Contact forces on a line: energy bounds for AABBC with masses 1 : 1 : 1

Particles on a continuous line, at zero total momentum, have H = Σpᵢ²/2mᵢ − Σgᵢⱼ δ(xᵢ − xⱼ), with ħ = 1, masses m_A = 1, m_B = 1 and m_C = 1, and couplings g_AA = 2, g_AB = 3, g_AC = 1, g_BB = 1 and g_BC = 3. Like particles are bosons. Bound the bottom E of the spectrum of AABBC, and test its stability.

Bounds given as decimals are rounded outwards (lower ones down, upper ones up), and decimal values of ε down. Percentages come from the printed numbers.

Pairs. If the kinetic energy is shared out as Σaᵢⱼpᵢⱼ², with pᵢⱼ conjugate to xᵢ − xⱼ, each attractive pair contributes at least −g²/4a. With μ the reduced mass, the naive a = 1/(8μ) drops the pairs' overall motion, and Hall and Post's a = (mᵢ + mⱼ)/(2μΣm) does not. Their optimized version also mixes spectators' momenta into each pᵢⱼ (particles are numbered alphabetically). Percentages are gaps to the best upper bound, relative to its size.
The attractive pairs AA, AB, AC, BB and BC get a = (1/4, 1/4, 1/4, 1/4, 1/4) and E ≥ −4 + 4 × (−9) + 2 × (−1) − 1 + 2 × (−9) = −61 (124%), or a = (2/5, 2/5, 2/5, 2/5, 2/5) and E ≥ −5/2 + 4 × (−45/8) + 2 × (−5/8) − 5/8 + 2 × (−45/8) = −305/8 (40%). With p₁₂ = (p₁ − p₂)/2, p₁₃ = (p₁ − p₃)/2 − (1/34)p₂ + (1/34)p₄ − (1/17)p₅, p₁₅ = (p₁ − p₅)/2 + (1/20)p₂ + (1/40)(p₃ + p₄), p₃₄ = (p₃ − p₄)/2 and p₃₅ = (p₃ − p₅)/2 + (1/12)(p₁ + p₂), the shares can be a = (0.35847, 0.50588, 0.18365, 0.17252, 0.52066), rounded down, and E ≥ −33.40 (23%).

Orderings. Cut space into the orderings of the particles, and split each contact's g into shares y and y′ for the two orderings that meet there. In one ordering, give the particles numbers u that step up by y from left to right. Completing the squares |∂ᵢΨ + 2mᵢuᵢΨ|², with Σmu shifted to 0, absorbs those shares and leaves the energy ε = −2[Σmu² − (Σmu)²/Σm], so E ≥ min ε. One choice is y = g/2. Another is Barta's, 2mᵢuᵢ = −∂ᵢ ln ψ for ψ = exp(−Σκᵢⱼ|xᵢ − xⱼ|) with κ = μg, and then ε is ψ's local energy. Mirror images are counted together.
Here κ = 1 (AA), 3/2 (AB), 1/2 (AC), 1/2 (BB) and 3/2 (BC).
ordering | ε for y = g/2 | 2mu from ψ | its ε
AABBC | −123/5 | −9/2, −5/2, 1, 2, 4 | −95/4
AABCB | −197/5 | −9/2, −5/2, 1, 1, 5 | −107/4
AACBB | −83/5 | −9/2, −5/2, −2, 4, 5 | −143/4
ABABC | −45 | −9/2, −2, 1/2, 2, 4 | −89/4
ABACB | −147/5 | −9/2, −2, 1/2, 1, 5 | −101/4
ABBAC | −103/5 | −9/2, −2, −1, 7/2, 4 | −107/4
ABBCA | −103/5 | −9/2, −2, −1, 3, 9/2 | −109/4
ABCAB | −147/5 | −9/2, −2, 0, 3/2, 5 | −103/4
ABCBA | −45 | −9/2, −2, 0, 2, 9/2 | −97/4
ACABB | −67/5 | −9/2, −3, −3/2, 4, 5 | −145/4
ACBAB | −173/5 | −9/2, −3, 1, 3/2, 5 | −115/4
BAABC | −183/5 | −5, −3/2, 1/2, 2, 4 | −95/4
BAACB | −113/5 | −5, −3/2, 1/2, 1, 5 | −107/4
BABAC | −173/5 | −5, −3/2, −1, 7/2, 4 | −113/4
BACAB | −17 | −5, −3/2, 0, 3/2, 5 | −109/4
BBAAC | −93/5 | −5, −4, 3/2, 7/2, 4 | −143/4
Halving is limited by ABABC, where u = (0, 3/2, 3, 9/2, 6) and E ≥ −2[135/2 − 15²/5] = −45 (65%). Barta's choice is limited by ACABB, and gives E ≥ −145/4 (33%).

Best shares. Maximizing min ε, with y + y′ ≥ g at each contact, is a convex problem, whose solution is rounded here. The last column compares its multipliers with the orderings' probabilities in the best one-term trial state, each rounded so that they add up to 1.
ordering | y | ε | probability
AABBC | 1, 1.78, 0.5, 1.365 | −27.33 | 0.073 / 0.080
AABCB | 1, 1.542, 0.566, 1.635 | −27.32 | 0.068 / 0.068
AACBB | 1, 0.329, 2.434, 0.5 | −27.31 | 0.058 / 0.051
ABABC | 1.394, 1.22, 0.954, 1.176 | −27.32 | 0.076 / 0.083
ABACB | 1.231, 1.458, 0.348, 1.824 | −27.34 | 0.069 / 0.072
ABBAC | 1.537, 0.5, 2.046, 0.365 | −27.33 | 0.070 / 0.071
ABBCA | 1.486, 0.5, 1.926, 0.635 | −27.33 | 0.065 / 0.065
ABCAB | 1.187, 1.298, 0.652, 1.692 | −27.32 | 0.066 / 0.067
ABCBA | 1.308, 1.074, 1.074, 1.308 | −27.31 | 0.035 / 0.036
ACABB | 0.715, 0.671, 2.302, 0.5 | −27.33 | 0.056 / 0.049
ACBAB | 0.676, 1.702, 0.698, 1.514 | −27.32 | 0.064 / 0.061
BAABC | 1.606, 1, 1.129, 1.018 | −27.31 | 0.074 / 0.078
BAACB | 1.769, 1, 0.296, 1.982 | −27.32 | 0.065 / 0.067
BABAC | 1.463, 0.769, 1.871, 0.324 | −27.34 | 0.069 / 0.067
BACAB | 1.813, 0.704, 0.704, 1.813 | −27.33 | 0.031 / 0.032
BBAAC | 0.5, 2.231, 1, 0.285 | −27.31 | 0.061 / 0.053
So E ≥ −27.34, and with six decimals in y, E ≥ −27.319 (0.34%, 0.1 s).

Upper bounds. The state exp(−Σ c × gap between neighbours) is continuous if each rate c depends only on the two groups that the gap separates, and an ordering then has weight Π1/c, as does its mirror image.
Barta's ψ has c = 9/2 (A|ABBC), 5 (B|AABC), 4 (C|AABB), 7 (AA|BBC), 13/2 (AB|ABC), 15/2 (AC|ABB), 9 (BB|AAC) and 6 (BC|AAB), and the weighted mean of its ε gives E ≤ −27.06. Rates (4.6, 4.9, 4.2, 7, 6.7, 7.4, 8.4, 6.3) give −27.179, and a sum of six such terms gives −27.226 (8.5 s).

Result. The same method bounds the fragments, whose energies are the break-up thresholds. For the whole cluster, −27.319 ≤ E ≤ −27.226. The thresholds obey E(AABB) ≥ −16.015, E(ABBC) ≥ −14.160, E(AABC) ≥ −12.477 and E(AAB) + E(BC) ≥ −9.458, and the rest are no lower than the last, so AABBC is stable by at least 11.